Three electrons on a sphere

Three electrons move on a continuous sphere of radius R = 3 bohr. In units of R and ħ²/mR², and with angular momenta l, H = Σ½lᵢ² + ΣV over three pairs, with V = 3/r along the chord r. E is the lowest level of symmetry ⁴S°.

Bounds are rounded outwards (lower ones down, upper ones up); a tiny safety margin can shift even round values. Gaps come from the printed numbers.

Shells l = 0, 1, 2, 3, … have energies 0, 1, 3, 6, … This symmetry first occurs in the configuration p³, and has 1, 1, 1, 1, 1, 1, 1, … multiplets at kinetic energies 3, 7, 12, 13, 18, 19, 21, … So r ≤ 2 gives E ≥ 3 + 3 × 1.5 = 7.5.

In Legendre polynomials 1/r = ΣPₖ and r = 4/3 − (4/5)P₁ − (4/21)P₂ − … By exchange symmetry and angular momentum J, that state and the first of some other symmetries have these numbers of pairs.
pair | J | ⟨1/r⟩ = ⟨P₀⟩ + ⟨P₁⟩ + … | ⟨r⟩ | ⁴S° | ²D° | ²Sᵉ | ⁴Pᵉ
sp, antisymmetric | 1 | 1 − 1/3 = 2/3 | 8/5 | 0 | 0 | 3/2 | 2
sp, symmetric | 1 | 1 + 1/3 = 4/3 | 16/15 | 0 | 0 | 1/2 | 0
p², antisymmetric | 1 | 1 + 0 − 1/5 = 4/5 | 48/35 | 3 | 3/2 | 0 | 1
p², symmetric | 0 | 1 + 0 + 2/5 = 7/5 | 44/35 | 0 | 0 | 1 | 0
p², symmetric | 2 | 1 + 0 + 1/25 = 26/25 | 232/175 | 0 | 3/2 | 0 | 0
For ⁴S°, first order is 3 + 3 × (2.4000), so E ≤ 10.201. Bazley's V ≥ Π(ΠV⁻¹Π)⁻¹Π, with Π projecting on this configuration, puts 1/⟨r⟩ for ⟨1/r⟩, giving 3 + 3 × (2.1875) ≈ 9.563, but the untouched levels start at 7, so only that much is proved.

Projecting V + c on all products under a kinetic cut leaves the others above cut − 3c. For example 1/(V + 11.7) ≈ 0.0697 − 0.0105P₁ − 0.00768P₂ − 0.00594P₃ − … Against Rayleigh–Ritz there, relative to the Coulomb shift 6.83:
cut | multiplets | c | lower | upper | gap | time
13 | 3 | 1 | 9.796 | 9.860 | 0.94% | 40 ms
26 | 7 | 5.3 | 9.8279 | 9.8347 | 0.10% | 0.17 s
45 | 16 | 11.7 | 9.8312 | 9.8330 | 0.026% | 0.51 s
At the last cut c = 0 would give 9.8292. Altogether 9.8312 ≤ E ≤ 9.8330. In the trial state's main configurations, the projected (and trial) state has weight 0.940 (0.9396) in p³, 0.056 (0.0567) in pd², 0.002 (0.0017) in d²f and 0.002 (0.0017) in pf², and its pairs average P₁ ≈ −0.114 (−0.114), P₂ ≈ −0.209 (−0.209) and P₃ ≈ 0.047 (0.047).

The same method encloses those other symmetries' lowest levels.
symmetry | first in | first order | lowest level | against E
²D° | p³ | 3 + 3 × (1.2000 + 1.5600) ≈ 11.280 | [9.5858, 9.5891] | 0.2421 to 0.2472 below
²Sᵉ | sp² | 2 + 3 × (1.0000 + 0.6667 + 1.4000) ≈ 11.200 | [9.632, 9.684] | 0.1472 to 0.2010 below
⁴Pᵉ | sp² | 2 + 3 × (1.3333 + 0.8000) ≈ 8.400 | [8.1826, 8.1837] | 1.6475 to 1.6504 below